A one-dimensional mixture of three Bose gases and one Fermi gas with contact repulsion

Spinless particles fill an infinite line, with ħ = 1, total density 1 and pair potentials λc δ(x − x′). We bound the ground-state energy per particle, E, at λ = 0.02, 0.1, 1 and 10.

Species | Density | Mass | c with A | c with B | c with C | c with D
A (boson) | 0.1 | 1 | 4 | 1 | 1 | 4
B (boson) | 0.1 | 1 | 1 | 4 | 4 | 0
C (boson) | 0.4 | 1 | 1 | 4 | 5 | 4
D (fermion) | 0.4 | 1 | 4 | 0 | 4 | –

Bounds on E and e(γ) are rounded outwards (lower ones down, upper ones up). Gaps come from the printed numbers.

A Lieb–Liniger gas of density n, inverse mass μ and coupling g has the energy density μn³e(γ)/2, with γ = g/(μn). Here e rises from γ at weak coupling to π²/3, and is enclosed from its integral equation, at the unrounded γ. The lowest state of any symmetry is bosonic, so this is a lower bound for any set of species that share μ and g. Split H into such pieces, where the μ's of those that hold a species add to at most its 1/mass, and the g's of those that hold a pair to at most its λc. The pieces' energies add to a lower bound. Like fermions never meet, so their coupling counts as ∞.

λ | Piece | n | μ | g | γ | e(γ) ≥ | Energy
0.02 | ACD | 0.9 | 0.013 | 0.02 | 1.71 | 0.9447 | 0.00448
0.02 | AB | 0.2 | 0.18 | 0.02 | 0.556 | 0.3995 | 0.00029
0.02 | AD | 0.5 | 0.0076 | 0.04 | 10.5 | 2.346 | 0.00111
0.02 | BC | 0.5 | 0.7 | 0.026 | 0.0743 | 0.06605 | 0.00289
0.02 | CD | 0.8 | 0.029 | 0.0536 | 2.31 | 1.153 | 0.00856
0.02 | B | 0.1 | 0.12 | 0.034 | 2.83 | 1.307 | 0.00008
0.02 | C | 0.4 | 0.258 | 0.0004 | 0.00388 | 0.003750 | 0.00003
0.02 | D | 0.4 | 0.9504 | ∞ | ∞ | 3.289 | 0.10003
So E ≥ 0.1174. Unused coupling: AD 0.02, BC 0.054, CD 0.0064.
0.1 | ACD | 0.9 | 0.067 | 0.1 | 1.66 | 0.9251 | 0.0226
0.1 | AB | 0.2 | 0.064 | 0.02 | 1.56 | 0.8874 | 0.0002
0.1 | AD | 0.5 | 0.053 | 0.28 | 10.6 | 2.349 | 0.0078
0.1 | BC | 0.5 | 0.77 | 0.1 | 0.260 | 0.2079 | 0.0100
0.1 | CD | 0.8 | 0.161 | 0.3 | 2.33 | 1.159 | 0.0478
0.1 | B | 0.1 | 0.166 | 0.28 | 16.9 | 2.637 | 0.0002
0.1 | D | 0.4 | 0.719 | ∞ | ∞ | 3.289 | 0.0757
So E ≥ 0.164. Unused coupling: AB 0.08, AD 0.02, BC 0.3.
1 | ACD | 0.9 | 0.26 | 1 | 4.27 | 1.638 | 0.1552
1 | AB | 0.2 | 0.62 | 1 | 8.06 | 2.152 | 0.0053
1 | AD | 0.5 | 0.12 | 2 | 33.3 | 2.929 | 0.0220
1 | BC | 0.5 | 0.12 | 1 | 16.7 | 2.630 | 0.0197
1 | CD | 0.8 | 0.618 | 3 | 6.07 | 1.927 | 0.3049
1 | B | 0.1 | 0.26 | 2 | 76.9 | 3.125 | 0.0004
1 | D | 0.4 | 0.002 | ∞ | ∞ | 3.289 | 0.0002
So E ≥ 0.507. Unused coupling: AD 1, BC 3.
10 | ACD | 0.9 | 0.61 | 10 | 18.2 | 2.677 | 0.5952
10 | AB | 0.2 | 0.389 | 10 | 129 | 3.189 | 0.0050
10 | CD | 0.8 | 0.389 | 30 | 96.4 | 3.157 | 0.3144
10 | A | 0.1 | 0.001 | 20 | 200000 | 3.288 | 2×10⁻⁶
10 | B | 0.1 | 0.611 | 30 | 491 | 3.263 | 0.0010
10 | C | 0.4 | 0.001 | 10 | 25000 | 3.288 | 0.0001
10 | D | 0.4 | 0.001 | ∞ | ∞ | 3.289 | 0.0001
So E ≥ 0.915. Unused coupling: AD 30, BC 40.

From above, a group of species shares one Lieb–Liniger wavefunction, with μ averaged over its particles and g over its pairs. Groups that overlap are independent, and add the mean field λc n n′ for each two of their species. Separate domains divide the line; n is then the density inside one, and its energy is weighted by its share.

λ | Group | Domain (share) | n | μ | g | γ | e(γ) ≤ | Energy
0.02 | A | 1 (1) | 0.1 | 1 | 0.08 | 0.800 | 0.5372 | 0.00027
0.02 | BC | 1 (1) | 0.5 | 1 | 0.0928 | 0.186 | 0.1540 | 0.00963
0.02 | D | 1 (1) | 0.4 | 1 | ∞ | ∞ | 3.290 | 0.10528
Mean field adds 0.01700, so E ≤ 0.1322.
0.1 | A | 1 (1) | 0.1 | 1 | 0.4 | 4.00 | 1.585 | 0.0008
0.1 | BC | 1 (1) | 0.5 | 1 | 0.464 | 0.928 | 0.6035 | 0.0377
0.1 | D | 1 (1) | 0.4 | 1 | ∞ | ∞ | 3.290 | 0.1053
Mean field adds 0.0850, so E ≤ 0.229.
1 | A | 1 (0.45) | 2/9 | 1 | 4 | 18.0 | 2.672 | 0.0066
1 | C | 1 (0.45) | 8/9 | 1 | 5 | 5.63 | 1.866 | 0.2949
1 | B | 2 (0.55) | 2/11 | 1 | 4 | 22.0 | 2.769 | 0.0046
1 | D | 2 (0.55) | 8/11 | 1 | ∞ | ∞ | 3.290 | 0.3480
Mean field adds 0.0889, so E ≤ 0.743.
10 | AC | 1 (0.54) | 25/27 | 1 | 36.8 | 39.7 | 2.984 | 0.6396
10 | B | 2 (0.46) | 5/23 | 1 | 40 | 184 | 3.220 | 0.0076
10 | D | 2 (0.46) | 20/23 | 1 | ∞ | ∞ | 3.290 | 0.4975
So E ≤ 1.145.

Method | λ = 0.02 | λ = 0.1 | λ = 1 | λ = 10
E ≥, pieces of one species (0.04 s per λ) | 0.1122 | 0.131 | 0.187 | 0.210
E ≥, pieces of up to two species (0.1 s) | 0.1166 | 0.159 | 0.471 | 0.790
E ≥, pieces of up to three species (0.2 s) | 0.1174 | 0.164 | 0.507 | 0.915
E ≥, pieces of up to four species (0.1 s) | 0.1174 | 0.164 | 0.507 | 0.915
E ≤, all independent | 0.1325 | 0.233 | 1.198 | 10.311
E ≤, one group | 1.6450 | 1.645 | 1.645 | 1.645
E ≤, all apart | 0.2422 | 0.438 | 1.091 | 1.564
E ≤, best grouping | 0.1322 | 0.229 | 0.743 | 1.145
best gap/upper bound | 11% | 28% | 32% | 20%